The spin of five strongly repelling electrons on an eight-dot piece of the triangular lattice

The dots, with one orbital each, lie on a triangular grid:

 1       2   3
   4   5   6   7
         8

The 11 nearest-neighbour bonds are 2–3, 4–5–6–7, 1–4, 2–5, 2–6, 3–6, 3–7, 5–8 and 6–8. The Hamiltonian is H = −Σ tᵢⱼhᵢⱼ + U Σ nᵢ↑nᵢ↓, where hᵢⱼ = Σσ (c†ᵢσ cⱼσ + h.c.) hops along a bond. The hopping tᵢⱼ is 0.5 on 1–4, and 1 on the other bonds.

This finite Hubbard model holds five electrons, and E(S) is its lowest energy with total spin S. Which spin does the ground state have at large U, and from which U on can that be proved?

Each U that suffices for the proof is rounded up, as are bounds marked ≤. Ratios come from the printed numbers.

The one-electron levels are −3.27683, −1.27174, −0.44246, −0.10512, 0.34688, 1.16078, 1.66798 and 1.92052. The fully polarized state fills the lowest five, for an energy of −4.7493 at any U. Let T be the hopping, P project on states with no doubly occupied dot, and Q = 1 − P. At U = ∞ only PTP is left.

S | multiplets in P | in Q | lowest of T | lowest of PTP
1/2 | 280 | 728 | −9.5396 | −5.5280
3/2 | 224 | 280 | −8.3730 | −5.4695
5/2 | 56 | 0 | −4.7493 | −4.7493

The doublet wins at U = ∞, and since that state feels no repulsion, its energy E* ≈ −5.5280 is an upper bound at every U. For another spin, let γ be the height of PTP above E*, and κ the depth of T below E*, so that Q(H − E*)Q ≥ U − κ. With B = QTP, the Schur complement shows that this spin lies above E* once U > κ + ‖B(PTP − E*)⁻¹B†‖, and more crudely once U > κ + ‖B‖²/γ. For S = 3/2 the crude value is about 2.8450 + 15.79/0.0585. Keeping all of QHQ gives the exact U at which the spin passes E*. Each value is rounded up and verified (0.2 s in all), and covers every larger U. S = 5/2 has no states in Q, and stays above E*.

S | κ | γ | ‖B‖² | U that suffices: crude | with the resolvent | with all of QHQ
3/2 | 2.8450 | 0.0585 | 15.79 | 273 | 199 | 193

So the ground state is a doublet for every U ≥ 193. The crude test asks for 1.41 times that, and the resolvent for 1.03 times. The doublet's own energy is lower at finite U, and an upper bound found at one U holds for all smaller U. Using it in place of E* extends the proof a step at a time.

from U | E(1/2) ≤ | first other spin to reach it | proved down to U
193 | −5.6006 | 3/2 | 84.5
84.5 | −5.6920 | 3/2 | 48.7
48.7 | −5.8080 | 3/2 | 31.1
31.1 | −5.9567 | 3/2 | 20.7
20.7 | −6.1508 | 3/2 | 14
14 | −6.4040 | 3/2 | 9.23
9.23 | −6.7526 | 3/2 | 5.8
5.8 | −7.2245 | 3/2 | 3.27

Together these prove S = 1/2 for all U ≥ 3.27, where we stop. Uncertified values of E(S) − E*, for the spins that depend on U, are:

U | S = 1/2 | S = 3/2
5 | −1.859 | −1.345
10 | −1.151 | −0.822
20 | −0.642 | −0.443
50 | −0.273 | −0.158
100 | −0.139 | −0.053
200 | −0.070 | 0.002
500 | −0.028 | 0.036

Other electron numbers N < 8 go the same way. Near ties at U = ∞ are left undecided.

N | E* | other S | κ | γ | ‖B‖² | U with the resolvent | with all of QHQ
2 | −5.1787 (S = 0) | 1 | −0.6301 | 0.6301 | 0.00 | 0 | 0
3 | −5.7967 (S = 1/2) | 3/2 | −0.8057 | 0.8057 | 0.00 | 0 | 0
4 | −5.9001 (S = 0) | 1 | 2.3678 | 0.0084 | 15.67 | 1367 | 1361
4 | the same | 2 | −0.8040 | 0.8040 | 0.00 | 0 | 0
6 | −4.530 (S = 0 or 1, within 0.01) | – | – | – | – | – | –
7 | −2.858 (S = 1/2 or 3/2, within 0.01) | – | – | – | – | – | –